Delsarte–Yudin bounds for 48 particles on the sphere S¹¹ with the Coulomb repulsion 1/r

N = 48 classical particles lie on the unit sphere in ℝ¹², and r is the chord between two. The energy E sums 1/r over all 1128 pairs, and E₀ is its minimum.

Bounds are rounded outwards (lower ones down, upper ones up). Gaps come from the printed bounds, and shares of the gap are rounded so that they add up.

With t = x·y = 1 − r²/2, a pair has f(t) = 1/(2 − 2t)^(1/2). The zonal polynomials of S¹¹ are P₁ = t, P₂ = (12t² − 1)/11, P₃ = (14t³ − 3t)/11, P₄ = (224t⁴ − 84t² + 3)/143, … By the addition theorem, each structure factor S_k = 1 + (1/24) Σ_pairs P_k(t) is a sum of squares. For h = Σ c_k P_k,
E = 1152 c₀ − 24 h(1) + Σ_pairs (f − h) + 24 Σ_(k≥1) c_k S_k,
so E₀ ≥ 1152 c₀ − 24 h(1) if h ≤ f and c₁, c₂, … ≥ 0.

Where should h touch f? The uniform moments are ⟨t^j⟩ = 0, 1/12, 0, 1/56, … If S₁ to S_m vanished, a particle's 47 partners would have Σ t^j = 48⟨t^j⟩ − 1 = −1, 3, −1, −1/7, … up to j = m. Rule m, the Gauss or Radau quadrature for these sums, puts w partners at each root t of a polynomial. As f's derivatives are nonnegative, its Hermite interpolant there is an h ≤ f. Each has c_k ≥ 0, and proves E₀ ≥ 24 Σ w f. The last column is the rule's own 1 + Σ w P_(m+1)(t), which no real configuration can make negative. All entries are calculated from the unrounded t and w.
m | polynomial | t (w) | f(t) | lower bound | S_(m+1)
1 | 47t + 1 | −0.021 (47) | 0.6997 | 789.2 | −3.2
2 | (t + 1)(23t − 1) | −1 (2.92), 1/23 (44.08) | 0.5000, 0.7230 | 799.93 | −2.4
3 | 35t² + 11t − 2 | −0.443 (12.34), 0.129 (34.66) | 0.5886, 0.7576 | 804.552 | 0.98
At m = 4 the rule needs w = −3.5 at t = −1. Rule 3 has S₅ = 1.6, S₆ = 0.95, S₇ = 0.75, S₈ = 1.0, S₉ = 1.1, and nothing negative up to k = 16, so by duality those degrees add nothing.

For an explicit h of degree 3, round the nodes to −0.45, −0.45, 0.15, 0.15 (doubled where h is tangent). Calculated unrounded and shown to 6 decimals, f's divided differences are
order 0: 0.58722, 0.58722, 0.766965, 0.766965
order 1: 0.20249, 0.299575, 0.451156
order 2: 0.161808, 0.252635
order 3: 0.151379
h = 0.58722 + 0.20249(t + 0.45) + 0.161808(t + 0.45)² + 0.151379(t + 0.45)²(t − 0.15)
= 0.706509 + 0.358335t + 0.275342t² + 0.151379t³
= 0.729454 + 0.390773 P₁ + 0.252397 P₂ + 0.118941 P₃.
Here f − h = (t + 0.45)²(t − 0.15)² f⁽⁴⁾(ξ)/24 ≥ 0, h(1) = 1.491565 and E₀ ≥ 804.53.

The best of 1000 numerical descents has, numerically, 5 kinds of site (24 + 12 + 8 + 2 + 2), with t from −0.626 to 0.260. Its verified energy gives 804.552 ≤ E₀ ≤ 804.740. Random positions average 828.06, so the correlation energy (the amount that the upper bound saves) is 23.32. Relative to the correlation energy, the gap is 67% at degree 1, 21% at 2 and 0.81% at 3.

Of the remaining gap of 0.188, Σ (f − h) supplies 92.4% (all shares are uncertified, and from unrounded values). Here the trial's pairs are assigned to the relaxed optimum's nearest shell in t:
r | partners, relaxed | partners, trial | share of gap
1.320 | 34.7 | 33.75 | 37.7%
1.699 | 12.3 | 13.25 | 54.7%
The S_k supply 7.6%. Forbidding P_k at degree 3 adds the last column to the relative gap. A 0 means zero within the solvers' tolerance.
k | c_k | relaxed S_k | trial S_k | share of gap | loss
1 | 0.389 | 0 | 1.6×10⁻⁸ | under 0.1% | 655%
2 | 0.248 | 0 | 0.0014 | 4.6% | 66%
3 | 0.115 | 0 | 0.0020 | 3.0% | 20%

No slack term can exceed the gap, so a ground state has every r ≥ 0.73 (by interval bounds on the last f − h; the trial's least is 1.217) and S₁ ≤ 0.188/(24c₁) ≤ 0.021, or |Σx| ≤ 1.1.